Lowest level of a polyomino of 15 squares with free and attractive walls

· · A · ·
B C D E ·
F G H I ·
J K L M N
· O · · ·

In the union of these 15 unit squares, a particle has the energy ∫|∇ψ|² + ∮αψ², so that ∂ψ/∂n + αψ = 0 on the boundary. Here α = −1 along the top of N; and α = 0 (free, or Neumann) on every other wall. Bound the lowest eigenvalue λ, in the continuum. How does λ respond to a change of one wall?

Bounds are rounded outwards (lower ones down, upper ones up). Gaps come from the printed bounds.

A constant ψ gives λ ≤ (−1×1)/15 = −1/15. Along a straight run of squares, the energy per unit probability is at least the lowest level of an interval with the same length and end coefficients.

direction | runs | length | α at the ends | level ≥
along x | A, O | 1 | 0, 0 | 0
along x | BCDE, FGHI | 4 | 0, 0 | 0
along x | JKLMN | 5 | 0, 0 | 0
along y | ADHL, CGKO | 4 | 0, 0 | 0
along y | BFJ, EIM | 3 | 0, 0 | 0
along y | N | 1 | −1, 0 | −1.440

No square's two runs are cheaper than N's, so slicing gives λ ≥ −1.44.

From above, try a piecewise bilinear ψ with these corner values:

 ·  ·  1  1  ·  ·
 1  1  2  2  2  ·
 1  1  2  3  3  ·
 1  1  2  4  9 20
 1  1  2  5  9 10
 ·  1  1  ·  ·  ·

Summed over A to O, ∫|∇ψ|² = (6 + 0 + 6 + 4 + 6 + 0 + 6 + 16 + 136 + 0 + 6 + 40 + 124 + 466 + 4)/6 = 410/3 and ∫ψ² = (84 + 36 + 84 + 184 + 228 + 36 + 84 + 280 + 874 + 36 + 84 + 400 + 1702 + 5392 + 58)/36 = 4781/18. The integral of ψ² is 661/3 where α = −1. So λ ≤ −1506/4781 ≤ −0.3149.

Hersch's method gives each shared edge its own number p, and adds p∫ψ² over that edge to the energy on one side and −p∫ψ² on the other, which changes nothing in total. Each square then separates into intervals with these Robin coefficients at their ends (α at walls), and λ is at least the lowest square's level. The table gives each interval's two coefficients and its ground state, with rounded constants and coordinates measured within the square, and adds up the exact levels, each rounded down.

square | x ends: ground state | y ends: ground state | level ≥
A | (0, 0): 1 | (−0.5, 0): cosh(0.772(1−y)) | −0.596
B | (0, −0.4): cosh(0.678x) | (−0.1, 0): cosh(0.322(1−y)) | −0.460 − 0.104 = −0.564
C | (0.4, −0.5): cosh(0.557x + 0.90) | (−0.3, 0): cosh(0.577(1−y)) | −0.311 − 0.333 = −0.644
D | (0.5, −0.4): sinh(0.311x + 0.73) | (−0.6, 0.5): cosh(0.643(1−y) + 1.0) | −0.097 − 0.414 = −0.511
E | (0.4, 0): cos(0.593(1−x)) | (−0.7, 0): cosh(0.948(1−y)) | 0.351 − 0.898 = −0.547
F | (0, −0.6): cosh(0.861x) | (0, 0.1): cos(0.311y) | −0.742 + 0.096 = −0.646
G | (0.6, −0.7): cosh(0.733x + 1.2) | (−0.2, 0.3): sin(0.197(1−y) + 0.58) | −0.538 + 0.038 = −0.500
H | (0.7, −0.8): cosh(0.826x + 1.2) | (−0.3, 0.6): sin(0.330(1−y) + 0.50) | −0.682 + 0.109 = −0.573
I | (0.8, 0): cos(0.791(1−x)) | (−1, 0.7): cosh(1.05(1−y) + 0.80) | 0.625 − 1.103 = −0.478
J | (0, −0.5): cosh(0.772x) | (0, 0): 1 | −0.596
K | (0.5, −1): cosh(1.09x + 0.50) | (0.5, 0.2): cos(0.802y − 0.56) | −1.184 + 0.643 = −0.541
L | (1, −0.9): sinh(0.881x + 1.4) | (0, 0.3): cos(0.522y) | −0.776 + 0.272 = −0.504
M | (0.9, −1.1): cosh(1.13x + 1.1) | (0, 1): cos(0.860y) | −1.269 + 0.740 = −0.529
N | (1.1, 0): cos(0.890(1−x)) | (0, −1): cosh(1.20y) | 0.792 − 1.440 = −0.648
O | (0, 0): 1 | (0, −0.5): cosh(0.772y) | −0.596

Hence λ ≥ −0.648, set by N. Subdividing tightens this. Each row below uses the optimal p on its grid for the lower bound, and Rayleigh–Ritz with piecewise biquadratic functions for the upper one. Graded parts grow as 1:3:5:… from both ends.

parts per side | numbers p | functions | lower | upper | gap/(−upper) | time
1 | 20 | 81 | −0.617 | −0.502 | 23% | 6 ms
2 equal | 100 | 281 | −0.570 | −0.519 | 9.8% | 10 ms
4 graded | 440 | 1041 | −0.542 | −0.527 | 2.8% | 30 ms
8 graded | 1840 | 4001 | −0.5327 | −0.5290 | 0.70% | 0.1 s
16 graded | 7520 | 15681 | −0.53026 | −0.52932 | 0.18% | 0.5 s

With a single wall changed, the same two methods give these enclosures of λ, for six of the 14 walls.

wall | α | lower | upper
right of N | 0 → ∞ | 0.02354 | 0.02357
right of A | 0 → ∞ | −0.5271 | −0.5251
bottom of J | 0 → ∞ | −0.5289 | −0.5271
top of A | 0 → ∞ | −0.5294 | −0.5276
bottom of LMN | 0 → ∞ | 0.1422 | 0.1451
left of BFJ | 0 → ∞ | −0.5288 | −0.5271